Band bottom of a hexagonal array of antidots with space group P6/mmm

A particle in the infinite continuum has H = −∇²/(4π²) + V. The cell is spanned by two unit vectors 120° apart and a perpendicular one of length 0.8. With centres in fractional coordinates, V = 8 in balls of radius 0.24 centred at (1/3, 2/3, 1/2) and (2/3, 1/3, 1/2); and V = 0 elsewhere. Bound its least energy E₀.

Bounds are rounded outwards (lower ones down, upper ones up), and each term in a sum's upper bound is rounded up. Percentage widths come from the printed numbers.

The balls fill f = 2×(4π/3)×0.24³/(0.8×√3/2) ≈ 0.16716 of the cell. So ⟨V⟩ ≈ 1.33728, its variance is σ² ≈ 8.910, and 0 ≤ E₀ ≤ 1.338. Wave vectors are listed in the reciprocal basis, so exp(2πi G·r) is periodic for integers G = (h, j, l), and |G|² = (4/3)[h² + hj + j² + 1.171875l²]. The ground state is periodic, and every wave but the constant has kinetic energy t = |G|² ≥ 4/3. Temple's bound fails, since 4/3 doesn't exceed ⟨V⟩. Capping all those t at 4/3 lowers H to 4/3 + V minus 4/3 times the projector on the constant. So E is a lower bound if 4/3 + V − E is positive, with harmonic mean at least 4/3. At E = 0.195 that mean is 1/(0.16716/(4/3 + 7.805) + 0.83284/(4/3 − 0.195)) ≈ 1.3335.

The Fourier coefficients are V(G) = V f F S, where F = 3(sin x − x cos x)/x³ at x = 2π|G| × radius, and S is the mean of exp(−2πi G·r) over the centres. Let w sum |V(G)|² over a set of equivalent G, so that by Parseval the w total σ². Off the constant, H ≥ t, so by the Schur complement any E below 4/3 with Σ w/(t − E) ≤ ⟨V⟩ − E is a lower bound. Try E = −0.953, with F and w calculated from unrounded values:

G | count | t | x | F | S | w | w/(t + 0.953) ≤
(1, 0, 0) | 6 | 4/3 | 1.74 | 0.728 | −0.5 | 1.421 | 0.6216
(0, 0, 1) | 2 | 1.5625 | 1.88 | 0.687 | −1 | 1.6877 | 0.6710
(1, 0, 1) | 12 | 139/48 | 2.57 | 0.479 | 0.5 | 1.230 | 0.3196
(1, 1, 0) | 6 | 4 | 3.02 | 0.341 | 1 | 1.247 | 0.2518
(2, 0, 0) | 6 | 16/3 | 3.48 | 0.209 | −0.5 | 0.118 | 0.0188
(1, 1, 1) | 12 | 5.5625 | 3.56 | 0.190 | −1 | 0.7760 | 0.1192
(0, 0, 2) | 2 | 6.25 | 3.77 | 0.138 | 1 | 0.0680 | 0.0095
(2, 0, 1) | 12 | 331/48 | 3.96 | 0.095 | 0.5 | 0.0489 | 0.0063

The remaining 2.3134, or 26% of σ², has t ≥ 91/12 and adds at most 0.2711. The total, 2.2889, is under ⟨V⟩ − E ≥ 2.2902, so E₀ ≥ −0.953, which is worse than 0.195, and even than min V.

Now keep all waves below t = Λ, and write [g] for a function's matrix in them. Schur's bound subtracts ([V²] − [V]²)/(Λ − E) from [V]. Capping the kinetic energy at Λ replaces [V] by [1/(Λ + V − E)]⁻¹ − Λ + E, since a positive g is at least [1/g]⁻¹. Either way, E is a lower bound if t plus that matrix has no eigenvalue below E.

waves | Λ | Ritz (upper) | Schur | capped | width/(⟨V⟩ − E₀) | time
1 | 4/3 | 1.34 | −1.65 | 0.19 | 119% | 5 ms
21 | 4 | 0.412 | 0.087 | 0.311 | 10% | 6 ms
47 | 6.90 | 0.393 | 0.261 | 0.335 | 6.0% | 9 ms
149 | 14.1 | 0.379 | 0.347 | 0.355 | 2.5% | 31 ms
393 | 26.9 | 0.3737 | 0.3615 | 0.3637 | 1.0% | 0.2 s
977 | 148/3 | 0.3713 | 0.3668 | 0.3672 | 0.42% | 3.0 s

So 0.3672 ≤ E₀ ≤ 0.3713. From 149 waves on, the width falls about as Λ^−1.4. The Ritz state has kinetic energy 0.27, and 1.3% of its weight in the balls, which fill 17%.

Second-order perturbation theory has Σw/t ≈ 1.0658 + 1.0801 + 0.4247 + 0.3118 + 0.0221 + 0.1395 + 0.0109 + 0.0071, plus at most 0.3051. Its energy, in [−2.030, −1.724], is provably too low.

At other strengths:

V scaled by | ⟨V⟩ | capped, one wave | E₀ from 393 waves
−1 | −1.337 | −6.925 | [−5.336, −5.284]
0.25 | 0.334 | 0.139 | [0.2032, 0.2050]
1 | 1.337 | 0.195 | [0.3637, 0.3737]
4 | 5.349 | 0.215 | [0.462, 0.500]